Raising a lower bound with T1 and T2 operators, a few at a time: one Si–H σ bond and one Si–Si σ bond of trisilane with its Si2–H8 bond stretched to 3.35 Å

Trisilane (H₈Si₃, SMILES [SiH3][SiH2][SiH3], with its heavy atoms numbered from the left), with its Si2–H8 bond stretched from 1.47 to 3.35 Å. Bond lengths in Å: Si1–Si2 2.31. We keep 4 electrons in 4 atom-centred combinations of RHF/6-31G orbitals, and freeze the other 46. They are 1 = sp(Si1→Si2), 2 = sp(Si2→Si1), 3 = p(Si2→H8), 4 = s(H8).

Let a_p and b_p remove an up and a down electron from orbital p, and E_pq = a_p†a_q + b_p†b_q. Then H = Σ h_pq E_pq + ½ Σ (pq|rs) (E_pq E_rs − δ_qr E_ps) is defined by these rounded integrals, with h_pq = h_qp and (pq|rs) = (qp|rs) = (rs|pq). Any others are set to zero. That can drop small repulsion integrals, apart from their mean field, which we add to h. With that and the rounding, this H is only a model of the active space. Energies are in millihartree.
h11 = −1037, h22 = −1214, h33 = −1063, h44 = −951, h12 = −295, h13 = 18, h14 = −1, h23 = −62, h24 = 5, h34 = −28
(11|11) = 460, (11|22) = 315, (11|33) = 227, (11|44) = 125, (22|22) = 485, (22|33) = 356, (22|44) = 157, (33|33) = 382, (33|44) = 198, (44|44) = 580
(12|12) = 13, (13|13) = 4, (23|23) = 40, (34|34) = 5
(11|12) = 28, (11|13) = −15, (11|14) = −5, (11|23) = −2, (11|34) = −6, (22|12) = 32, (22|13) = −5, (22|23) = 7, (22|34) = −15, (33|12) = 9, (33|13) = 7, (33|23) = 16, (33|24) = −2, (33|34) = −8, (44|12) = 2, (44|13) = 7, (44|14) = 2, (44|23) = 11, (44|24) = −2, (44|34) = −11
(12|13) = −3, (13|23) = 3, (23|24) = −4

E₀ is the lowest energy of this finite-basis H for 4 electrons with total spin 0. ⟨H⟩ is linear in the moments γ_pq = ⟨E_pq⟩ and Γ(pq|rs) = ⟨E_pq E_rs⟩ − δ_qr γ_ps, the spin-free one- and two-electron reduced density matrices (RDMs). As H is real, we can take the state to be real, with γ_pq = γ_qp and Γ(pq|rs) = Γ(rs|pq) = Γ(qp|sr). Minimizing ⟨H⟩ over all values of the moments that meet a chosen set of necessary conditions is a semidefinite program, and gives a lower bound (the variational 2-RDM method, or bootstrap).

Our operators are the excitations E_pq, the triplet excitations M_pq = √6 b_p†a_q, the singlet pairs S_pq = b_q a_p + b_p a_q, the triplet pairs T_pq = √6 a_q a_p, the hole pairs S† and T†, and c_p = √2 a_p and c†. The square roots only clear fractions. Averaging a state over all directions of its spin leaves γ and Γ unchanged, so we always do so, for trial states too. Then γ and Γ determine the averages of our operators' products, through ⟨a_p†a_q⟩ = γ_pq/2, ⟨a_p†b_r†b_s a_q⟩ = [2Γ(pq|rs) + Γ(ps|rq)]/6 and ⟨a_p†a_r†a_s a_q⟩ = [Γ(pq|rs) − Γ(ps|rq)]/6, and the same with a and b exchanged.

The N-representability conditions that we impose are:
- Sum rules, two for the number of electrons and one for the total spin: Σ γ_pp = 4, Σ_r Γ(pq|rr) = 3γ_pq and Σ_r Γ(pr|rq) = 0.
- The square O†O has ⟨O†O⟩ ≥ 0 for every real combination O of the operators in a chosen basis, so that their moment matrix ⟨A†B⟩ is positive semidefinite. It has a block for each type of operator, and the constant 1 counts as type E. Complete blocks give the P (S, T), Q (S†, T†) and G (E, M) conditions.

For a cubic operator O, the three-body terms cancel in the anticommutator {O†, O} = O†O + OO†, which we take as its square. So ⟨{O†, O}⟩ ≥ 0 is one more condition on the same moments (Erdahl). Cubic operators in the basis get blocks of their own, with entries ⟨{A†, B}⟩. The blocks Ec and Ma hold the products E_pq c_r (spin 1/2) and M_pq a_r (spin 3/2), and if complete they give the T2 condition. Sc and Ta hold S_pq c_r (spin 1/2) and T_pq a_r (spin 3/2), and give T1. Not all are independent, as S_pq c_r + S_qr c_p + S_rp c_q = 0.

This H is small enough to diagonalize, so we do that first. To make a trial state, we take the main kets of the exact lowest state, and optimize and round their amplitudes. This trial state, which we don't normalize, gives an upper bound. In its kets, pq creates the singlet pair a_p†b_q† + a_q†b_p†, and pp creates a_p†b_p†.
ψ = 500|12 34⟩ + 435|22 34⟩ + 402|11 34⟩ + 236|22 44⟩ + 231|12 44⟩ + 168|11 44⟩ + 131|12 33⟩ + 113|22 33⟩ + 112|11 33⟩ − 77|14 22⟩ + 63|11 24⟩ + 26|14 23⟩ − 16|14 33⟩ − 14|33 44⟩ − 13|13 22⟩ + 12|13 44⟩ + 9|11 23⟩ + 7|23 44⟩ − 7|24 33⟩
Its energy is U ≈ −3377.509, and its correlation energy, counted from the determinant of its most occupied natural orbitals, is 72. The orbitals hold 0.96, 1.05, 0.92 and 1.07 electrons. By the gap we mean U minus the lower bound, and by a gain or loss a rise or fall of the lower bound. We also use E₀ to judge our progress and decide when to stop.

We start with every linear and quadratic operator in the basis. The bound is then −3378.605.

At each step we look for single operators or small groups that would rule out the current minimizer, and shortlist them, mainly by cheap estimates that use ψ. We try each candidate by solving again, and keep the one that raises the bound most per operator. Those that we show or work through are picked afterwards: the winner, and a sample that favours large gains and violations. Choices are made before rounding, and ties or very near ties are broken arbitrarily. Gains, losses and computed bounds follow from the rounded gaps, so a very small gain or loss shows as zero. Moments, matrix entries, weights and other diagnostics are each rounded from unrounded values, so they can disagree in the last digits, or show as zero when small. Numbers are computed in floating point unless they are called proved. Proved bounds are rounded outwards, and the windows between them come from the printed numbers, as do percentages. By the minimizer we mean the optimal moments, taken near their analytic centre if they aren't unique.

The dual solution is a certificate: it writes ⟨H⟩ as the bound plus nonnegative terms, such as weighted squares. A term's slack is its value in ψ, so the slacks add up to the gap and show where the bound, or ψ, falls short. In a tight certificate, an operator's square can therefore have a large weight only if the operator nearly annihilates ψ. A certificate's split into squares isn't unique, so squares that we quote in different places can come from different splits. If a square averages to −v at the minimizer, forcing it up to zero should raise the bound by about kv²/2, where k is its stiffness. A new operator often gains more than that, since it allows other squares too. One extra solve gives the stiffness of every square: 1/k = gᵀ(∇²Φ)⁻¹g, where g is the gradient of that average with respect to the independent moments, and Φ = −μ Σ log det is the interior-point solver's barrier, summed over the blocks and scalar inequalities, at the central path's point with μ = gap/200.

Step 1. The gap is 1.096. We try 22 candidates, and show 12.
Terms with most slack, taking at most one from each block: the square of E32 + 0.99 E11 + 0.98 E22 − 1.11 + … with weight 12 has 0.34; the square of M33 + 0.78 M44 + 0.76 M11 − 0.55 M12 + … with weight 46 has 0.18; the square of S23 − 0.86 S13 + 0.79 S14 − 0.71 S24 + … with weight 12 has 0.09.
(a) The minimizer has Γ(23|32) = −0.529 (−0.513 in ψ; coefficient 40 in ⟨H⟩, counting every term with this moment). For A = S23c1, B = S13c2 and C = S44c2,
⟨{A†, A}⟩ = 4 − 2γ11 − 2γ22 − 2γ33 + Γ(11|22) + Γ(11|33) + 2Γ(22|33) + 2Γ(23|32) = 0.463
⟨{A†, B}⟩ = −2 + γ11 + γ22 + γ33 − Γ(11|33) + Γ(12|21) − Γ(13|31) − Γ(22|33) − Γ(23|32) = 0.574, ⟨{B†, B}⟩ = 4 − 2γ11 − 2γ22 − 2γ33 + Γ(11|22) + 2Γ(11|33) + 2Γ(13|31) + Γ(22|33) = 0.684
⟨{A†, C}⟩ = −2Γ(14|34) = 0.01, ⟨{B†, C}⟩ = 4Γ(14|34) = −0.03, ⟨{C†, C}⟩ = 8 − 4γ22 − 8γ44 + 4Γ(22|44) + 4Γ(44|44) = 0.59
So O = A − 0.8B − 0.1C has ⟨{O†, O}⟩ = −0.019, against 0.0055 in ψ.
Adding S13c2, S23c1 and S44c2 would give the enlarged matrix the lowest eigenvalue −0.012, whose eigenvector's square has stiffness 5500, which suggests a gain of 0.40. They gain 0.505, though none of them helps alone.
(b) The minimizer has Γ(23|32) = −0.529 (−0.513 in ψ; coefficient 40 in ⟨H⟩). For A = S23c1 and B = S13c2,
⟨{A†, A}⟩ = 4 − 2γ11 − 2γ22 − 2γ33 + Γ(11|22) + Γ(11|33) + 2Γ(22|33) + 2Γ(23|32) = 0.463
⟨{A†, B}⟩ = −2 + γ11 + γ22 + γ33 − Γ(11|33) + Γ(12|21) − Γ(13|31) − Γ(22|33) − Γ(23|32) = 0.574, ⟨{B†, B}⟩ = 4 − 2γ11 − 2γ22 − 2γ33 + Γ(11|22) + 2Γ(11|33) + 2Γ(13|31) + Γ(22|33) = 0.684
So O = A − 0.8B has ⟨{O†, O}⟩ = −0.018, against 0.0077 in ψ.
Adding S13c2 and S23c1 would give eigenvalue −0.011 and stiffness 4700, so we expect 0.28. They gain 0.317, though neither helps alone.
Gains from other candidates: M11a4 and M22a4 → 0.317; M11a4, M22a4 and M33a4 → 0.317; M11a4 and M33a4 → 0.317; M21a3 and M41a2 → 0.126; M22a4 and M33a4 → 0.317; S11c4 and S44c3 → 0.110; S12c3 and S13c2 → 0.317; S12c3 and S23c1 → 0.317; S13c2, S22c4 and S23c1 → 0.396; S22c4 and S44c3 → 0.126.
We keep S13c2, S23c1 and S44c2. To see why S23c1 and S13c2 go together, note that (S23c1)†|12 34⟩ = (S13c2)†|12 34⟩ and (S23c1)†|14 23⟩ = −2 (S13c2)†|12 34⟩. In ψ, |12 34⟩ and |14 23⟩ have amplitudes 500 and 26, so they cancel in the adjoint of S23c1 − 0.9 S13c2. Its square averages to 0.0058 in ψ, against 0.49 for S23c1 alone. The new certificate has S13c2 in the square of S23c1 − 0.85 S13c2 − 0.07 S44c2, with weight 39.

Step 2. The gap is 0.591. We try 27 candidates, and show 11.
Terms with most slack: the square of E11 − 0.7 E33 + 0.42 E22 − 0.68 + … with weight 123 has 0.10; the square of S12† + 0.68 S22† + 0.5 S11† + 0.09 S33† + … with weight 61 has 0.10; the square of S23c1 − 0.85 S13c2 − 0.07 S44c2 with weight 39 has 0.08.
(a) The minimizer has Γ(22|44) = 1.138 (1.131 in ψ) and Γ(13|24) = 0.024 (0.010 in ψ; coefficient 0 in ⟨H⟩). For A = M41a2 and B = M43a4,
⟨{A†, A}⟩ = 3γ44 + Γ(11|22) − 2Γ(11|44) − Γ(12|21) − Γ(14|41) − 2Γ(22|44) − Γ(24|42) = 0.00209
⟨{A†, B}⟩ = Γ(13|24) − Γ(14|23) = 0.00943, ⟨{B†, B}⟩ = 3γ44 − Γ(33|44) − 2Γ(34|43) − 3Γ(44|44) = 0.0352
So O = A − 0.3B has ⟨{O†, O}⟩ = −0.00040, against 0.0017 in ψ.
Adding M41a2 and M43a4 would give eigenvalue −0.00041 and stiffness 21000, so we expect 0.002. They gain 0.003, though neither helps alone.
(b) The minimizer has Γ(23|24) = 0.019 (0.007 in ψ; coefficient −8 in ⟨H⟩). For A = S44c3, B = S22c4 and C = S23c1,
⟨{A†, A}⟩ = 8 − 4γ33 − 8γ44 + 4Γ(33|44) + 4Γ(44|44) = 0.0028
⟨{A†, B}⟩ = −4Γ(23|24) = −0.078, ⟨{B†, B}⟩ = 8 − 8γ22 − 4γ44 + 4Γ(22|22) + 4Γ(22|44) = 1.78
⟨{A†, C}⟩ = −2Γ(14|24) = 0.011, ⟨{B†, C}⟩ = 2Γ(14|32) = −0.65, ⟨{C†, C}⟩ = 4 − 2γ11 − 2γ22 − 2γ33 + Γ(11|22) + Γ(11|33) + 2Γ(22|33) + 2Γ(23|32) = 0.48
So O = A + 0.07B + 0.07C has ⟨{O†, O}⟩ = −0.0019, against 0.0040 in ψ.
Adding S22c4 and S44c3 would give eigenvalue −0.0037 and stiffness 8600, so we expect 0.059. They gain 0.160, and separately they gain 0.070 and 0.001.
Gains from other candidates: S11c3, S14c2 and S22c3 → 0.020; S11c4 → 0.055; S13c4 → 0.071; S14c3 → 0.021; S22c4 → 0.070; S22c4 and S34c1 → 0.125; S33c2 → 0.017; S33c4 → 0.011; S44c1 → 0.027.
We keep S22c4 and S44c3. The new certificate has S22c4 in the square of S23c1 − 0.8 S13c2 + 0.64 S44c3 + 0.06 S22c4 + …, with weight 42.

Step 3. The gap is 0.431. We try 24 candidates, and show 10.
Terms with most slack: the square of E33 + 0.23 E43 − 0.23 E22 − 0.64 + … with weight 130 has 0.11; the square of S12† + 0.67 S22† + 0.51 S11† + 0.18 S44† + … with weight 56 has 0.05.
(a) The minimizer has Γ(23|24) = 0.013 (0.007 in ψ; coefficient −8 in ⟨H⟩) and Γ(24|33) = 0.001 (−0.005 in ψ; coefficient −4 in ⟨H⟩). For A = S44c3, B = S23c4, C = S22c4 and D = S23c1,
⟨{A†, A}⟩ = 8 − 4γ33 − 8γ44 + 4Γ(33|44) + 4Γ(44|44) = 0.00321
⟨{A†, B}⟩ = 2γ24 − 2Γ(23|34) − 2Γ(24|33) − 2Γ(24|44) = −0.0449, ⟨{B†, B}⟩ = 4 − 2γ22 − 2γ33 − 2γ44 + 2Γ(22|33) + Γ(22|44) + 2Γ(23|32) + Γ(33|44) = 0.78
⟨{A†, C}⟩ = −4Γ(23|24) = −0.051, ⟨{B†, C}⟩ = −4γ23 + 4Γ(22|23) + 2Γ(23|44) = 0.01, ⟨{C†, C}⟩ = 8 − 8γ22 − 4γ44 + 4Γ(22|22) + 4Γ(22|44) = 1.78
⟨{A†, D}⟩ = −2Γ(14|24) = 0.006, ⟨{B†, D}⟩ = −2γ14 + Γ(14|22) + Γ(14|33) = 0.01, ⟨{C†, D}⟩ = 2Γ(14|32) = −0.65, ⟨{D†, D}⟩ = 4 − 2γ11 − 2γ22 − 2γ33 + Γ(11|22) + Γ(11|33) + 2Γ(22|33) + 2Γ(23|32) = 0.49
So O = A + 0.06B + 0.04C + 0.04D has ⟨{O†, O}⟩ = −0.0013, against 0.00075 in ψ.
Adding S23c4 would give eigenvalue −0.0017 and stiffness 18000, so we expect 0.026. It gains 0.036.
(b) The minimizer has Γ(12|31) = −0.102 (−0.097 in ψ; coefficient −6 in ⟨H⟩) and Γ(12|32) = 0.0460 (0.0439 in ψ; coefficient 0 in ⟨H⟩). For A = S22c1, B = S13c2 and C = S11c3,
⟨{A†, A}⟩ = 8 − 4γ11 − 8γ22 + 4Γ(11|22) + 4Γ(22|22) = 0.0288
⟨{A†, B}⟩ = 2γ23 − 2Γ(11|23) − 2Γ(12|31) − 2Γ(22|23) = 0.0699, ⟨{B†, B}⟩ = 4 − 2γ11 − 2γ22 − 2γ33 + Γ(11|22) + 2Γ(11|33) + 2Γ(13|31) + Γ(22|33) = 0.652
⟨{A†, C}⟩ = −4Γ(12|32) = −0.1841, ⟨{B†, C}⟩ = 2γ12 − 2Γ(11|12) + 2Γ(13|32) = 0.117, ⟨{C†, C}⟩ = 8 − 8γ11 − 4γ33 + 4Γ(11|11) + 4Γ(11|33) = 1.75
So O = A − 0.13B + 0.11C has ⟨{O†, O}⟩ = −0.0010, against 0.0012 in ψ.
Adding S11c3 and S22c1 would give eigenvalue −0.0035 and stiffness 6200, so we expect 0.038. They gain 0.069, and separately they gain 0.002 and 0.012.
Gains from other candidates: S11c3, S33c4 and S34c2 → 0.080; S12c4 → 0.003; S13c4 → 0.024; S22c1, S33c1 and S34c2 → 0.105; S33c1 and S33c4 → 0.054; S33c4 → 0.016; S34c1 → 0.005; S44c1 → 0.013.
We keep S23c4, which takes three electrons from sp(Si2→Si1), p(Si2→H8) and s(H8).

Step 4. The gap is 0.395. We try 22 candidates, and show 9.
Slack in each block or other part of the certificate, leaving out any that rounds to zero: E 0.214, M 0.034, S 0.046, S† 0.064, T 0.005, T† 0.005, Sc 0.027.
(a) The minimizer has Γ(12|34) = 0.673 (0.665 in ψ; coefficient 0 in ⟨H⟩) and γ23 = 0.0813 (0.0801 in ψ; coefficient −124 in ⟨H⟩). For A = S44c3, B = S44c2, C = S34c1 and D = S23c4,
⟨{A†, A}⟩ = 8 − 4γ33 − 8γ44 + 4Γ(33|44) + 4Γ(44|44) = 0.0042
⟨{A†, B}⟩ = −4γ23 + 4Γ(23|44) = 0.0097, ⟨{B†, B}⟩ = 8 − 4γ22 − 8γ44 + 4Γ(22|44) + 4Γ(44|44) = 0.5915
⟨{A†, C}⟩ = 2γ14 + 2Γ(13|34) − 2Γ(14|44) = 0.0034, ⟨{B†, C}⟩ = 2Γ(12|34) = 1.3454, ⟨{C†, C}⟩ = 4 − 2γ11 − 2γ33 − 2γ44 + Γ(11|33) + Γ(11|44) + 2Γ(33|44) + 2Γ(34|43) = 3.437
⟨{A†, D}⟩ = 2γ24 − 2Γ(23|34) − 2Γ(24|33) − 2Γ(24|44) = −0.0444, ⟨{B†, D}⟩ = 2γ34 − 2Γ(22|34) − 2Γ(23|42) − 2Γ(34|44) = −0.2224, ⟨{C†, D}⟩ = γ12 − Γ(12|33) − Γ(13|32) + Γ(14|42) = −0.0072, ⟨{D†, D}⟩ = 4 − 2γ22 − 2γ33 − 2γ44 + 2Γ(22|33) + Γ(22|44) + 2Γ(23|32) + Γ(33|44) = 0.784
So O = A + 0.8B − 0.31C + 0.3D has ⟨{O†, O}⟩ = −0.0023, against 0.0060 in ψ.
Adding S34c1 would give eigenvalue −0.0057 and stiffness 2600, so we expect 0.042. It gains 0.072.
(b) For A = S44c3, B = S14c2 and C = S23c4,
⟨{A†, A}⟩ = 8 − 4γ33 − 8γ44 + 4Γ(33|44) + 4Γ(44|44) = 0.00420
⟨{A†, B}⟩ = 2Γ(14|23) = 0.0264, ⟨{B†, B}⟩ = 4 − 2γ11 − 2γ22 − 2γ44 + Γ(11|22) + 2Γ(11|44) + 2Γ(14|41) + Γ(22|44) = 0.519
⟨{A†, C}⟩ = 2γ24 − 2Γ(23|34) − 2Γ(24|33) − 2Γ(24|44) = −0.0444, ⟨{B†, C}⟩ = γ13 − Γ(12|23) − Γ(13|22) − Γ(13|44) − Γ(14|43) = 0.081, ⟨{C†, C}⟩ = 4 − 2γ22 − 2γ33 − 2γ44 + 2Γ(22|33) + Γ(22|44) + 2Γ(23|32) + Γ(33|44) = 0.784
So O = A − 0.06B + 0.06C has ⟨{O†, O}⟩ = −0.00019, against 0.0013 in ψ.
Adding S14c2 would give eigenvalue −0.0012 and stiffness 22000, so we expect 0.016. It gains 0.029.
Gains from other candidates: S11c3, S11c4 and S33c1 → 0.140; S13c4 → 0.056; S14c3 → 0.073; S33c1 → 0.079; S33c4 → 0.042; S34c2 → 0.020; S44c1 → 0.030.
We keep S33c1, which takes three electrons from sp(Si1→Si2) and p(Si2→H8).

Step 5. The gap is 0.316. We try 23 candidates, and show 7.
Terms with most slack: the square of E33 − 0.27 E11 + 0.22 E43 − 0.6 + … with weight 148 has 0.11; the square of M34 + 0.88 M43 + 0.65 M21 + 0.44 M12 + … with weight 4.7 has 0.037.
add | lowest eigenvector of the enlarged matrix | eigenvalue −v | eigenvector's square in ψ | k | kv²/2 | gain
S11c3 | 0.7 S44c3 + 0.4 S23c4 + 0.4 S33c1 + 0.03 S11c3 + … | −0.0012 | 0.00084 | 37000 | 0.027 | 0.030
S14c2, S22c3, S44c1 | 0.6 S44c3 − 0.5 S33c1 + 0.5 S44c1 − 0.3 S44c2 + … | −0.0057 | 0.00069 | 2400 | 0.039 | 0.074
S22c1 | 0.5 S44c3 + 0.4 S13c2 + 0.4 S23c4 − 0.3 S22c1 + … | −0.0017 | 0.0010 | 8200 | 0.012 | 0.025
S24c1 | 0.9 S44c3 − 0.3 S23c1 + 0.2 S13c2 − 0.04 S24c1 + … | −0.00078 | 0.00045 | 57000 | 0.017 | 0.029
S24c3 | 0.8 S44c3 + 0.4 S23c4 + 0.2 S13c2 − 0.2 S24c3 + … | −0.0011 | 0.00068 | 14000 | 0.008 | 0.021
S33c2 | 0.5 S33c2 + 0.5 S23c1 − 0.4 S13c2 − 0.4 S44c2 + … | −0.0041 | 0.0012 | 1900 | 0.016 | 0.017
S44c1 | 0.9 S44c3 + 0.4 S44c1 + 0.2 S23c4 − 0.1 S33c1 + … | −0.0032 | 0.0019 | 2600 | 0.013 | 0.014
We keep S11c3, which takes three electrons from sp(Si1→Si2) and p(Si2→H8).

Step 6. The gap is 0.286. We try 21 candidates.
Slack by part: E 0.161, M 0.034, S 0.029, S† 0.035, T 0.004, T† 0.004, Sc 0.019.
As a check, we then solve for each operator not yet in block Sc, with these gains: S11c2 → 0.008; S11c4 → 0.031; S12c3 → 0.000; S12c4 → 0.008; S13c4 → 0.000; S14c2 → 0.008; S14c3 → 0.003; S22c1 → 0.015; S22c3 → 0.006; S24c1 → 0.010; S24c3 → 0.003; S33c2 → 0.018; S33c4 → 0.023; S34c1 → 0.001; S34c2 → 0.003; S44c1 → 0.012.
The best of these is also the best of our candidates. We keep S11c4, which takes three electrons from sp(Si1→Si2) and s(H8). Note that S11c4|11 34⟩ = S22c4|22 34⟩. These kets have amplitudes 402 and 435 in ψ, so they cancel in S11c4 − 0.92 S22c4. Its square averages to 0.067 in ψ, against 1.6 for S11c4 alone. The new certificate has S11c4 in the square of S22c4 − S11c4 + 0.39 S23c1 − 0.14 S11c3 + …, with weight 11, and its cross terms with S11c4 supply −12 of the coefficient −56 of γ34 in ⟨H⟩.

Step 7. The gap is 0.255. We try 20 candidates, and show 9.
(a) For A = M31a2, B = M41a3 and C = M42a3,
⟨{A†, A}⟩ = 3γ33 + Γ(11|22) − 2Γ(11|33) − Γ(12|21) − Γ(13|31) − 2Γ(22|33) − Γ(23|32) = 0.0317
⟨{A†, B}⟩ = −3Γ(23|43) = −0.0703, ⟨{B†, B}⟩ = 3γ44 + Γ(11|33) − 2Γ(11|44) − Γ(13|31) − Γ(14|41) − 2Γ(33|44) − Γ(34|43) = 0.441
⟨{A†, C}⟩ = 3Γ(13|43) = −0.0405, ⟨{B†, C}⟩ = Γ(12|33) − 2Γ(12|44) − Γ(13|32) − Γ(14|42) = −0.2034, ⟨{C†, C}⟩ = 3γ44 + Γ(22|33) − 2Γ(22|44) − Γ(23|32) − Γ(24|42) − 2Γ(33|44) − Γ(34|43) = 0.342
So O = A + 0.3B + 0.3C has ⟨{O†, O}⟩ = −0.00092, against 0.0012 in ψ.
Adding M31a2, M41a3 and M42a3 would give eigenvalue −0.00076 and stiffness 19000, so we expect 0.005. They gain 0.006, though none of them helps alone.
(b) The minimizer has Γ(23|42) = −0.350 (−0.346 in ψ; coefficient −8 in ⟨H⟩). For A = S33c2, B = S33c1, C = S44c2 and D = S23c4,
⟨{A†, A}⟩ = 8 − 4γ22 − 8γ33 + 4Γ(22|33) + 4Γ(33|33) = 0.4708
⟨{A†, B}⟩ = −4γ12 + 4Γ(12|33) = −0.2909, ⟨{B†, B}⟩ = 8 − 4γ11 − 8γ33 + 4Γ(11|33) + 4Γ(33|33) = 0.6129
⟨{A†, C}⟩ = 4Γ(34|34) = 0.4408, ⟨{B†, C}⟩ = 0, ⟨{C†, C}⟩ = 8 − 4γ22 − 8γ44 + 4Γ(22|44) + 4Γ(44|44) = 0.5876
⟨{A†, D}⟩ = 2γ34 + 2Γ(23|42) − 2Γ(33|34) = 0.1279, ⟨{B†, D}⟩ = 2Γ(14|32) = −0.6436, ⟨{C†, D}⟩ = 2γ34 − 2Γ(22|34) − 2Γ(23|42) − 2Γ(34|44) = −0.2221, ⟨{D†, D}⟩ = 4 − 2γ22 − 2γ33 − 2γ44 + 2Γ(22|33) + Γ(22|44) + 2Γ(23|32) + Γ(33|44) = 0.786
So O = A + 0.9B − 0.6C + 0.4D has ⟨{O†, O}⟩ = −0.0025, against 0.010 in ψ.
Adding S33c2 would give eigenvalue −0.0040 and stiffness 1400, so we expect 0.011. It gains 0.016.
Gains from other candidates: S11c2 → 0.007; S12c4 → 0.015; S14c2 → 0.014; S22c3 → 0.013; S33c4 → 0.016; S34c1 → 0.002; S44c1 → 0.012.
We keep S33c2, which takes three electrons from sp(Si2→Si1) and p(Si2→H8). Note that S33c2|12 33⟩ = S44c2|12 44⟩. These kets have amplitudes 131 and 231 in ψ, so they cancel in S33c2 − 0.57 S44c2. Its square averages to 0.17 in ψ, against 0.48 for S33c2 alone. The new certificate has S33c2 in the square of S23c1 + 0.94 S33c2 + 0.93 S22c4 − 0.59 S44c2 + 0.36 S33c1 + …, with weight 2.3, and its cross terms with S33c2 supply 6.1 of the coefficient 18 of Γ(12|33) in ⟨H⟩.

Step 8. The gap is 0.239. We try 22 candidates, and show 8.
add | eigenvector | −v | in ψ | k | kv²/2 | gain
S11c2 | 0.7 S11c2 − 0.5 S33c2 + 0.4 S44c2 − 0.2 S33c1 + … | −0.0016 | 0.00034 | 8800 | 0.011 | 0.017
S13c4 | 0.7 S44c2 − 0.5 S33c2 − 0.3 S33c1 + 0.2 S13c4 + … | −0.0025 | 0.00028 | 18000 | 0.056 | 0.034
S22c1 | 0.8 S22c1 − 0.3 S13c2 + 0.3 S23c1 − 0.3 S33c2 + … | −0.0023 | 0.00032 | 8400 | 0.022 | 0.040
S22c3 | 0.5 S22c3 − 0.5 S11c3 − 0.4 S44c3 + 0.3 S44c2 + … | −0.0025 | 0.00080 | 5900 | 0.018 | 0.033
S24c1, S24c3 | 0.5 S23c4 + 0.4 S22c4 − 0.4 S44c3 − 0.4 S11c4 + … | −0.0039 | 0.00019 | 8400 | 0.064 | 0.066
S34c1 | 0.7 S44c2 − 0.5 S33c2 − 0.4 S33c1 − 0.2 S34c1 + … | −0.0027 | 0.00041 | 16000 | 0.058 | 0.034
S34c2 | 0.7 S33c2 − 0.5 S44c2 + 0.3 S22c4 + 0.2 S34c2 + … | −0.00068 | 0.0018 | 21000 | 0.005 | 0.006
S44c1 | 0.6 S33c1 − 0.5 S44c1 + 0.4 S22c4 − 0.3 S11c4 + … | −0.0025 | 0.0016 | 12000 | 0.038 | 0.032
We keep S22c1, which takes three electrons from sp(Si1→Si2) and sp(Si2→Si1).

Step 9. The gap is 0.199. We try 17 candidates, and show 7.
Slack by part: E 0.071, M 0.024, S 0.017, S† 0.056, Sc 0.031.
Terms with most slack: the square of S33† + 0.64 S23† + 0.56 S34† − 0.41 S11† + … with weight 21 has 0.043; the square of E33 − 0.51 E11 + 0.45 E22 − 0.92 + … with weight 76 has 0.043; the square of S11c4 − S22c4 − 0.45 S23c1 + 0.43 S23c4 + … with weight 12 has 0.019.
(a) The minimizer has Γ(12|34) = 0.671 (0.665 in ψ; coefficient 0 in ⟨H⟩). For A = S44c2, B = S33c2, C = S33c1 and D = S34c1,
⟨{A†, A}⟩ = 8 − 4γ22 − 8γ44 + 4Γ(22|44) + 4Γ(44|44) = 0.5872
⟨{A†, B}⟩ = 4Γ(34|34) = 0.4415, ⟨{B†, B}⟩ = 8 − 4γ22 − 8γ33 + 4Γ(22|33) + 4Γ(33|33) = 0.4722
⟨{A†, C}⟩ = 0, ⟨{B†, C}⟩ = −4γ12 + 4Γ(12|33) = −0.2862, ⟨{C†, C}⟩ = 8 − 4γ11 − 8γ33 + 4Γ(11|33) + 4Γ(33|33) = 0.612
⟨{A†, D}⟩ = 2Γ(12|34) = 1.3413, ⟨{B†, D}⟩ = 2Γ(12|43) = 1.1988, ⟨{C†, D}⟩ = −4γ34 + 2Γ(11|34) + 4Γ(33|34) = −0.4587, ⟨{D†, D}⟩ = 4 − 2γ11 − 2γ33 − 2γ44 + Γ(11|33) + Γ(11|44) + 2Γ(33|44) + 2Γ(34|43) = 3.437
So O = A − 0.54B − 0.45C − 0.26D has ⟨{O†, O}⟩ = −0.0029, against 0.0014 in ψ.
Adding S34c1 would give eigenvalue −0.0029 and stiffness 11000, so we expect 0.046. It gains 0.044.
(b) The minimizer has γ24 = 0.0262 (0.0277 in ψ; coefficient 10 in ⟨H⟩). For A = M41a2, B = M21a2 and C = M22a3,
⟨{A†, A}⟩ = 3γ44 + Γ(11|22) − 2Γ(11|44) − Γ(12|21) − Γ(14|41) − 2Γ(22|44) − Γ(24|42) = 0.00207
⟨{A†, B}⟩ = 3γ24 − 2Γ(11|24) − Γ(12|41) − 3Γ(22|24) = −0.00223, ⟨{B†, B}⟩ = 3γ22 − Γ(11|22) − 2Γ(12|21) − 3Γ(22|22) = 0.0166
⟨{A†, C}⟩ = 2Γ(13|24) + Γ(14|23) = 0.0323, ⟨{B†, C}⟩ = 2Γ(12|23) + Γ(13|22) = 0.112, ⟨{C†, C}⟩ = 3γ22 − 3Γ(22|22) − Γ(22|33) − 2Γ(23|32) = 1.79
So O = A + 0.4B − 0.04C has ⟨{O†, O}⟩ = −0.00036, against 0.00068 in ψ.
Adding M21a2, M22a3 and M41a2 would give eigenvalue −0.00032 and stiffness 15000, so we expect 0.001. They gain 0.000.
Gains from other candidates: S13c4 → 0.043; S14c2 → 0.017; S22c3 → 0.029; S24c1 → 0.009; S33c4 → 0.012.
We keep S34c1, which takes three electrons from sp(Si1→Si2), p(Si2→H8) and s(H8). Note that S44c2|22 44⟩ = S34c1|12 34⟩. These kets have amplitudes 236 and 500 in ψ, so they cancel in S44c2 − 0.47 S34c1. Its square averages to 0.087 in ψ, against 0.58 for S44c2 alone. The new certificate has S34c1 in the square of S44c2 − 0.56 S22c1 + 0.5 S23c1 − 0.27 S34c1 + 0.19 S23c4 + …, with weight 15, and its cross terms with S34c1 supply 1.5 of the coefficient 6 of Γ(13|32) in ⟨H⟩.

Step 10. The gap is 0.155. We try 16 candidates, and show 7.
add | eigenvector | −v | in ψ | k | kv²/2 | gain
S11c2 | 0.7 S11c2 + 0.5 S23c1 − 0.3 S13c2 − 0.2 S22c1 + … | −0.0020 | 0.00032 | 7100 | 0.014 | 0.023
S13c4 | 0.6 S13c4 − 0.4 S33c2 + 0.4 S44c2 + 0.3 S34c1 + … | −0.00080 | 0.000024 | 19000 | 0.006 | 0.008
S14c3 | 0.6 S14c3 + 0.4 S33c2 − 0.3 S23c4 − 0.3 S44c2 + … | −0.00085 | 0.000063 | 17000 | 0.006 | 0.008
S22c3 | 0.5 S11c3 − 0.4 S22c3 − 0.4 S44c2 + 0.4 S22c1 + … | −0.0024 | 0.00019 | 5000 | 0.014 | 0.041
S24c3 | 0.7 S44c2 − 0.4 S33c2 − 0.4 S22c1 + 0.3 S24c3 + … | −0.0010 | 0.00035 | 24000 | 0.012 | 0.020
S33c4 | 0.8 S33c4 + 0.3 S44c3 + 0.3 S44c2 + 0.3 S23c1 + … | −0.0024 | 0.00008 | 8400 | 0.024 | 0.034
S34c2 | 0.7 S44c2 − 0.4 S33c2 − 0.4 S22c1 − 0.2 S34c2 + … | −0.0010 | 0.00026 | 31000 | 0.016 | 0.020
We keep S22c3, which takes three electrons from sp(Si2→Si1) and p(Si2→H8). Note that (S22c3)†|11 34⟩ = (S11c3)†|22 34⟩. These kets have amplitudes 402 and 435 in ψ, so they cancel in the adjoint of S22c3 − 0.92 S11c3. Its square averages to 0.030 in ψ, against 1.6 for S22c3 alone. The new certificate has S22c3 in the square of S44c2 − 0.61 S11c4 − 0.61 S11c3 + 0.6 S22c4 + 0.51 S22c3 + …, with weight 14, and its cross terms with S22c3 supply −34 of the coefficient −56 of γ34 in ⟨H⟩.

Step 11. The gap is 0.114. We try 20 candidates, and show 7.
Terms with most slack: the square of E11 − 0.76 E33 + 0.6 E21 − 0.56 E12 + … with weight 64 has 0.032; the square of S33† + 0.75 S44† + 0.68 S34† + 0.65 S23† + … with weight 18 has 0.031.
(a) The minimizer has Γ(13|24) = 0.015 (0.010 in ψ; coefficient 0 in ⟨H⟩). For A = M41a2, B = M43a4 and C = M41a3,
⟨{A†, A}⟩ = 3γ44 + Γ(11|22) − 2Γ(11|44) − Γ(12|21) − Γ(14|41) − 2Γ(22|44) − Γ(24|42) = 0.00234
⟨{A†, B}⟩ = Γ(13|24) − Γ(14|23) = 0.00739, ⟨{B†, B}⟩ = 3γ44 − Γ(33|44) − 2Γ(34|43) − 3Γ(44|44) = 0.0353
⟨{A†, C}⟩ = Γ(11|23) − Γ(12|31) − 2Γ(23|44) − Γ(24|43) = −0.0052, ⟨{B†, C}⟩ = Γ(13|34) − Γ(14|33) + 3Γ(14|44) = −0.0924, ⟨{C†, C}⟩ = 3γ44 + Γ(11|33) − 2Γ(11|44) − Γ(13|31) − Γ(14|41) − 2Γ(33|44) − Γ(34|43) = 0.436
So O = A − 0.4B − 0.07C has ⟨{O†, O}⟩ = −0.00023, against 0.00061 in ψ.
Adding M41a2, M41a3 and M43a4 would give eigenvalue −0.00020 and stiffness 22000, so we expect less than 0.001. They gain 0.001.
(b) The minimizer has Γ(24|33) = −0.0053 (−0.0047 in ψ; coefficient −4 in ⟨H⟩) and Γ(13|24) = 0.015 (0.010 in ψ; coefficient 0 in ⟨H⟩). For A = S33c4, B = S33c2, C = S23c4 and D = S13c2,
⟨{A†, A}⟩ = 8 − 8γ33 − 4γ44 + 4Γ(33|33) + 4Γ(33|44) = 0.04241
⟨{A†, B}⟩ = −4γ24 + 4Γ(24|33) = −0.1273, ⟨{B†, B}⟩ = 8 − 4γ22 − 8γ33 + 4Γ(22|33) + 4Γ(33|33) = 0.477
⟨{A†, C}⟩ = −4γ23 + 4Γ(23|33) + 2Γ(23|44) = −0.1033, ⟨{B†, C}⟩ = 2γ34 + 2Γ(23|42) − 2Γ(33|34) = 0.129, ⟨{C†, C}⟩ = 4 − 2γ22 − 2γ33 − 2γ44 + 2Γ(22|33) + Γ(22|44) + 2Γ(23|32) + Γ(33|44) = 0.784
⟨{A†, D}⟩ = 2Γ(13|24) = 0.0290, ⟨{B†, D}⟩ = −4γ13 + 2Γ(13|22) + 4Γ(13|33) = 0.057, ⟨{C†, D}⟩ = γ14 + Γ(12|24) − Γ(13|34) − Γ(14|33) = 0.019, ⟨{D†, D}⟩ = 4 − 2γ11 − 2γ22 − 2γ33 + Γ(11|22) + 2Γ(11|33) + 2Γ(13|31) + Γ(22|33) = 0.65
So O = A + 0.25B + 0.1C − 0.07D has ⟨{O†, O}⟩ = −0.00093, against 0.00043 in ψ.
Adding S33c4 would give eigenvalue −0.0025 and stiffness 5000, so we expect 0.016. It gains 0.030.
Gains from other candidates: S11c2 → 0.014; S14c2 and S24c1 → 0.026; S24c1 → 0.006; S24c3 → 0.006; S34c2 → 0.006.
We keep S33c4, which takes three electrons from p(Si2→H8) and s(H8).

Step 12. The gap is 0.084. We try 15 candidates, and show 8.
Terms with most slack: the square of S44† + 0.91 S33† + 0.7 S34† + 0.54 S23† + … with weight 23 has 0.027; the square of E11 − 0.93 E22 + 0.86 E21 − 0.79 E12 + … with weight 52 has 0.022; the square of M11 + 0.63 M21 − 0.54 M12 + 0.52 M33 + … with weight 64 has 0.013.
add | eigenvector | −v | in ψ | k | kv²/2 | gain
S12c4 | 0.4 S22c1 − 0.4 S44c3 + 0.4 S44c2 − 0.04 S12c4 + … | −0.00027 | 0.000093 | 34000 | 0.001 | 0.004
S14c2 | 0.5 S22c1 − 0.4 S44c3 + 0.4 S11c3 + 0.09 S14c2 + … | −0.00021 | 0.00011 | 34000 | 0.001 | 0.003
S14c2, S24c1 | 0.5 S44c2 − 0.5 S14c2 − 0.4 S33c2 + 0.4 S24c1 + … | −0.0011 | 0.00006 | 6200 | 0.004 | 0.010
S14c2, S24c1, S44c1 | 0.5 S44c2 − 0.5 S14c2 + 0.4 S24c1 − 0.3 S33c2 + … | −0.0013 | 0.00002 | 5900 | 0.005 | 0.017
S14c3 | 0.6 S44c3 − 0.5 S14c3 + 0.3 S33c4 + 0.3 S44c2 + … | −0.00031 | 0.000045 | 38000 | 0.002 | 0.005
S24c3 | 0.4 S23c4 − 0.4 S44c2 + 0.4 S22c3 − 0.3 S24c3 + … | −0.00087 | 0.00010 | 22000 | 0.008 | 0.013
S34c2 | 0.6 S23c4 − 0.4 S44c2 + 0.3 S33c2 + 0.2 S34c2 + … | −0.00069 | 0.000056 | 37000 | 0.009 | 0.013
S44c1 | 0.5 S33c1 + 0.4 S33c4 − 0.4 S44c1 + 0.3 S22c1 + … | −0.00083 | 0.00010 | 11000 | 0.004 | 0.006
We keep S24c3, which takes three electrons from sp(Si2→Si1), p(Si2→H8) and s(H8). The new certificate has S24c3 in the square of S33c4 + 0.67 S44c3 + 0.6 S23c4 − 0.38 S24c3 + …, with weight 12.

Step 13. The gap is 0.071. We try 7 candidates, and show 6.
add | eigenvector | −v | in ψ | k | kv²/2 | gain
S11c2 | 0.7 S11c2 + 0.4 S23c1 − 0.3 S13c2 − 0.3 S44c2 + … | −0.00060 | 0.000029 | 10000 | 0.002 | 0.007
S12c4 | 0.6 S22c1 + 0.4 S22c4 + 0.4 S23c4 − 0.07 S12c4 + … | −0.00032 | 0.000078 | 28000 | 0.001 | 0.003
S13c4 | 0.6 S33c4 + 0.5 S13c4 + 0.3 S34c1 − 0.2 S11c4 + … | −0.00043 | 0.000050 | 21000 | 0.002 | 0.006
S14c3 | 0.6 S33c4 − 0.6 S14c3 + 0.2 S22c1 − 0.2 S11c4 + … | −0.00045 | 0.000053 | 17000 | 0.002 | 0.006
S24c1 | 0.6 S22c1 + 0.4 S22c4 + 0.4 S23c4 + 0.1 S24c1 + … | −0.00037 | 0.000082 | 26000 | 0.002 | 0.003
S44c1 | 0.5 S22c1 + 0.5 S33c1 − 0.5 S44c1 − 0.3 S44c3 + … | −0.00062 | 0.000027 | 18000 | 0.003 | 0.004
We keep S11c2, which takes three electrons from sp(Si1→Si2) and sp(Si2→Si1). The new certificate has S11c2 in the square of S11c2 + 0.94 S33c4 + 0.65 S23c4 + 0.52 S44c3 + …, with weight 13.

With 16 operators added, the bound is −3377.573 and the gap is 0.064. We stop here, because little is left to gain in this way.

To judge what completing one block would gain, we can add up kv²/2 over the negative eigenvectors that it would have at the last minimizer:
block | lowest eigenvalue | Σ kv²/2 | gain
Ec | −0.0026 | 0.10 | 0.062
Ma | −0.00047 | 0.012 | 0.009
Sc | −0.00055 | 0.011 | 0.009
Ta | 0 | 0 | 0.000
Completing every cubic block would leave a gap of 0.002.

To see which of the first 12 choices still matter, we take each out of the final basis in turn:
operators | gain when added | loss if removed now
S13c2, S23c1, S44c2 | 0.505 | 0.276
S22c4, S44c3 | 0.160 | 0.030
S23c4 | 0.036 | 0.026
S33c1 | 0.079 | 0.039
S11c3 | 0.030 | 0.023
S11c4 | 0.031 | 0.013
S33c2 | 0.016 | 0.085
S22c1 | 0.040 | 0.011
S34c1 | 0.044 | 0.052
S22c3 | 0.041 | 0.020
S33c4 | 0.030 | 0.017
S24c3 | 0.013 | 0.015

The sum-of-squares certificate for the conditions that we chose, rounded to rational numbers and verified in exact arithmetic, proves E₀ ≥ −3377.574. These are some of its main squares:
weight | operator | slack
31 | S23c1 − 0.87 S13c2 − 0.53 S44c3 + 0.2 S22c1 + … | 0.001
28 | S33c4 + 0.44 S11c2 + 0.37 S23c4 + 0.3 S33c2 + … | 0.002
21 | S44c2 − 0.74 S33c2 − 0.29 S22c4 + 0.28 S11c4 + … | 0.003
17 | S44c3 + 0.72 S22c1 + 0.32 S11c2 + 0.3 S11c3 + … | 0.001
6.6 | S11c4 − 0.96 S22c4 + 0.49 S23c4 − 0.41 S22c1 + … | 0.003
5.0 | S11c2 + 0.87 S22c1 + 0.66 S22c3 − 0.62 S11c3 + … | 0.001

With the trial state, we have proved −3377.574 ≤ E₀ ≤ −3377.508, a window of 0.066, or 0.092% of ψ's correlation energy. Our earlier diagonalization gave E₀ ≈ −3377.511, so the lower bound is off by 0.063 and the upper by 0.003.